Bound states of a network with 13 attractive vertices and one lead

The wires are AB, AC, BD, CE, CF, DM, EF, FG, FI, GH, GJ, HJ, IK, KL, KM, KN, LN of length 1. A half-infinite lead starts at K. A continuous ψ has the energy ∫ψ′² + Σαψ(vertex)², with α = −1 at A, B, C, D, E, G, H, I, J, K, L, M and N; α = 0 at F. Count the levels λ = −κ² below the continuum, and bound them.

Bounds on λ and κ are rounded outwards (lower ones down, upper ones up), and for the supersolution κ coth κℓ is rounded down and κ/sinh κℓ up. Percentages and factors come from the printed bounds, and are rounded up.

For given vertex values, named after the vertices, the least energy is approached with ψ linear on the wires and nearly constant on the leads:

A² + B² + 2C² + D² + E² + 4F² + 2G² + H² + I² + J² + 3K² + L² + M² + N² − 2AB − 2AC − 2BD − 2CE − 2CF − 2DM − 2EF − 2FG − 2FI − 2GH − 2GJ − 2HJ − 2IK − 2KL − 2KM − 2KN − 2LN
= (A − B − C)² + (D − B − M)² − (B + C + M)² + (E − C − F)² + (C − 2F + M)² + (H − G − J)² + (G − F − 2J)² − 4(J + F/2)² − (F + I − 2M)² + 2(I − K/2 − M)² + 2(M − K)² + (1/2)(K − 2L − 2N)² − (L + 3N)² + 8N².

With four negative squares, there are exactly four negative levels.

Cutting every wire at its midpoint lowers all levels, and forcing ψ = 0 at a vertex's neighbours raises the lowest. Either way, each attractive vertex is left at the centre of a star, whose κ solves one equation.

vertex | cut star | pinned star
A, B, D, E, H, I, J, L, M, N | κ[2 tanh(κ/2)] = 1, κ ≤ 1.044 | unbound: Σ1/ℓ = 2 ≥ 1
C, G | κ[3 tanh(κ/2)] = 1, κ ≤ 0.84 | unbound: Σ1/ℓ = 3 ≥ 1
K | κ[1 + 4 tanh(κ/2)] = 1, κ ≤ 0.504 | unbound: Σ1/ℓ = 4 ≥ 1

So λ₁ ≥ −1.09. No pinned star binds, though the network does.

For given vertex values, the least energy plus κ²∫ψ² is a quadratic form. Its matrix Q has the diagonal α + κ×(leads) + Σκ coth κℓ and the off-diagonals −κ/sinh κℓ. At κ = 0.94, (κ coth κℓ, κ/sinh κℓ) is (1.278, 0.867) for ℓ = 1. Rounded down and applied to (48, 58, 27, 56, 24, 16, 23, 29, 20, 29, 19, 24, 42, 24), Q gives

A: 1.556×48 − 0.867×(58 + 27) = 0.993
B: 1.556×58 − 0.867×(48 + 56) = 0.08
C: 2.834×27 − 0.867×(48 + 24 + 16) = 0.222
D: 1.556×56 − 0.867×(58 + 42) = 0.436
E: 1.556×24 − 0.867×(27 + 16) = 0.063
F: 5.112×16 − 0.867×(27 + 24 + 23 + 20) = 0.294
G: 2.834×23 − 0.867×(16 + 29 + 29) = 1.024
H: 1.556×29 − 0.867×(23 + 29) = 0.04
I: 1.556×20 − 0.867×(16 + 19) = 0.775
J: 1.556×29 − 0.867×(23 + 29) = 0.04
K: 5.052×19 − 0.867×(20 + 24 + 42 + 24) = 0.618
L: 1.556×24 − 0.867×(19 + 24) = 0.063
M: 1.556×42 − 0.867×(56 + 19) = 0.327
N: 1.556×24 − 0.867×(19 + 24) = 0.063

Such a positive vector with no negative row (a supersolution) makes Q positive semidefinite, so λ₁ ≥ −0.8836. In general Q has one negative pivot for each level below −κ². Take the pivots from A to N.

At κ = 0.934 they are 1.55, 1.06, 2.12, 0.768, 1.16, 3.34, 2.60, 1.26, 1.30, 0.181, 4.40, 1.38, 0.203, 0.029, and at 0.933 the negative one is N's −0.018, so −0.8724 ≤ λ₁ ≤ −0.8704.
At κ = 0.879 they are 1.49, 0.968, 1.93, 0.570, 1.01, 2.64, 2.44, 1.17, 1.15, −0.099, 4.46, 1.32, 0.171, 0.105, and at 0.878 the negative ones are J's −0.11 and N's −0.034, so −0.7727 ≤ λ₂ ≤ −0.7708.
At κ = 0.756 they are 1.37, 0.761, 1.46, −0.085, 3.23, 6.32, 2.42, 1.02, 1.23, −0.519, 3.83, 1.15, 1.86, 0.0043, and at 0.755 the negative ones are D's −0.092, J's −0.53 and N's −0.00049, so −0.5716 ≤ λ₃ ≤ −0.5700.
At κ = 0.515 they are 1.17, 0.393, −0.069, 51.4, 0.874, 2.24, 1.85, 0.679, 0.608, −3.15, 2.70, 0.835, −0.095, 0.014, and at 0.514 the negative ones are C's −0.079, J's −3.2, M's −0.10 and N's −0.10, so −0.2653 ≤ λ₄ ≤ −0.2641.

Against those upper bounds, κ² of the deepest cut stars overstates the binding energies by at most 26%, 42%, 92% and a factor of 4.2, and the supersolution, with κ set just above the numerical ground state's, overstates the first by at most 1.6%.

With R the inverse of the zero-energy form's matrix, changing one α by −1/Rᵥᵥ makes that form singular, and a level passes through zero.

vertex | α | Rᵥᵥ | the count becomes
A | −1 | 1/2 | 5 for α < −3
B | −1 | 0 | 4 for every α
C | −1 | −1/2 | 3 for α ≥ 1
D | −1 | −1/2 | 3 for α ≥ 1
E | −1 | −1/2 | 3 for α ≥ 1
F | 0 | 0 | 4 for every α
G | −1 | 0 | 4 for every α
H | −1 | −1/4 | 3 for α ≥ 3
I | −1 | 1 | 5 for α < −2
J | −1 | −1/4 | 3 for α ≥ 3
K | −1 | 0 | 4 for every α
L | −1 | 1/8 | 5 for α < −9
M | −1 | 1/2 | 5 for α < −3
N | −1 | 1/8 | 5 for α < −9